Quantum Max Cut on a graph with 13 vertices and 26 edges

On 13 qubits, hᵢⱼ = (1 − SWAPᵢⱼ)/2 projects on a singlet. Bound the top eigenvalue λ of Σ hᵢⱼ over the 26 edges 1–2, 2–3, 2–5, 2–7, 2–8, 2–12, 3–4, 3–7, 3–9, 3–12, 4–5, 4–10, 5–6, 5–8, 5–12, 6–7, 6–10, 7–8, 7–13, 8–9, 8–11, 9–10, 10–11, 10–13, 11–12, 12–13.

Bounds are rounded outwards (lower ones down, upper ones up). Percentages come from the printed bounds, and the share of λ that the matching achieves is rounded down.

Any state's score bounds λ from below. A maximum cut, {1,3,5,7,8,10,12} | {2,4,6,9,11,13}, misses 3–7, 3–12, 5–8, 5–12, 7–8, and scores 21/2 as a product state. Singlets on the matching 2–12, 3–9, 4–10, 5–6, 7–13, 8–11 leave 1/4 on the other edges, and score 6 + 20/4 = 11.

From above, a star of d edges has Σh ≤ (d+1)/2, so the positive parts of 2⟨h⟩ − 1 form a fractional matching. Its dual, yᵢ + yⱼ ≥ 1 with y = 1 on {2} and 1/2 on {3…13} (0 elsewhere), gives λ ≤ (26 + 6.5)/2 = 16.25.

Squares of Hermitian operators are nonnegative, and expand by h² = h and {hᵢⱼ, hᵢₖ} = (hᵢⱼ + hᵢₖ − hⱼₖ)/2. Images are under the 10 symmetries generated by (4 9)(5 8)(6 11)(7 12) and (3 5)(6 9)(7 8)(11 13).
  (5 − 3h₁,₂ − (h₂,₃ + h₂,₅ + h₂,₇ + h₂,₈ + h₂,₁₂))² ≤ 25 − 13.5h₁,₂ − 5.5(h₂,₃ + h₂,₅ + h₂,₇ + h₂,₈ + h₂,₁₂) − 0.5(h₃,₇ + h₃,₁₂ + h₅,₈ + h₅,₁₂ + h₇,₈) (non-edges dropped), weight 8
  (7 − 2(h₂,₃ + h₃,₇ + h₃,₁₂) − 3(h₃,₄ + h₃,₉))² = 49 − 14(h₂,₃ + h₃,₇ + h₃,₁₂) − 19.5(h₃,₄ + h₃,₉) − 3(h₂,₄ + h₂,₉ + h₄,₇ + h₄,₁₂ + h₇,₉ + h₉,₁₂) − 2(h₂,₇ + h₂,₁₂ + h₇,₁₂) − 4.5h₄,₉, weight 4, 5 images
  (2 − (h₃,₄ + h₄,₅ + h₄,₁₀))² = 4 − 2(h₃,₄ + h₄,₅ + h₄,₁₀) − 0.5(h₃,₅ + h₃,₁₀ + h₅,₁₀), weight 19, 5 images
  (3 − (h₄,₁₀ + h₆,₁₀ + h₉,₁₀ + h₁₀,₁₁ + h₁₀,₁₃))² = 9 − 3(h₄,₁₀ + h₆,₁₀ + h₉,₁₀ + h₁₀,₁₁ + h₁₀,₁₃) − 0.5(h₄,₆ + h₄,₉ + h₄,₁₁ + h₄,₁₃ + h₆,₉ + h₆,₁₁ + h₆,₁₃ + h₉,₁₁ + h₉,₁₃ + h₁₁,₁₃), weight 26
The weighted sum is ≥ 0, with constant 8×25 + 5×4×49 + 5×19×4 + 26×9 = 1794. Dropping non-edges, each coefficient of −h should reach 116:
  1–2: 8×13.5 = 108, short by 8
  2–3, 2–5, 2–7, 2–8, 2–12: 8×5.5 + 4×14 + 2×4×2 = 116
  10 edges like 3–4: 4×19.5 + 19×2 = 116
  3–7, 3–12, 5–8, 5–12, 7–8: 8×0.5 + 2×4×14 = 116
  4–10, 6–10, 9–10, 10–11, 10–13: 19×2 + 26×3 = 116
Since h ≤ 1, λ ≤ (1794 + 8)/116 < 15.5345.

Diagonalization certifies 13.4929 ≤ λ ≤ 13.4930. Measured from the lower end, the stars are 20% off and these squares 15%. At level k of a hierarchy, a semidefinite program finds the best sum of squares of degree-k polynomials in Paulis or swaps:
  Pauli level 1 (16 moments): λ ≤ 19.6658, 46% off
  swap level 1 (267 moments): λ ≤ 14.1673, 5.0% off
  Pauli level 2 (267 moments, 0.2 s): λ ≤ 13.9556, 3.4% off

Uncertified ⟨h⟩ at swap level 1 (in brackets, the top eigenstate), for one edge of each symmetry class: 0.80 (0.62) on 1–2, 0.41 (0.50) on 2–3, 0.65 (0.66) on 3–4, 0.41 (0.22) on 3–7, 0.54 (0.54) on 4–10. The relaxation puts 24.298 on the 78 pairs within {1…13}, where a total spin ≥ 1/2 allows (13 − 1)(13 + 3)/8 = 24. That constraint alone gives 14.1153, closing 8% of the gap.

Total spin 13/2 scores 0. For each lower total spin S, the top eigenvalue, and its bound from swap level 1 with ⟨hS²⟩ = S(S+1)⟨h⟩ imposed:
  S = 11/2, irrep [12,1], dimension 13 − 1 = 12: x/2 ≈ 3.841, where x⁴ − 18x³ + 107x² − 230x + 130 = 0; bound 3.913
  S = 9/2, irrep [11,2], dimension 78 − 13 = 65: 7.145; bound 7.376
  S = 7/2, irrep [10,3], dimension 286 − 78 = 208: 9.603; bound 10.155
  S = 5/2, irrep [9,4], dimension 715 − 286 = 429: 11.629; bound 12.188
  S = 3/2, irrep [8,5], dimension 1287 − 715 = 572: 12.769; bound 13.504
  S = 1/2, irrep [7,6], dimension 1716 − 1287 = 429: 13.493; bound 14.105
Only S = 1/2 and 3/2 have bounds reaching λ.

By the printed squares alone, the matching achieves 11/15.5345 ≥ 70.8% of λ. With an integral matching the star formula would read (26 + 6)/2 = 16, and the squares prove that too.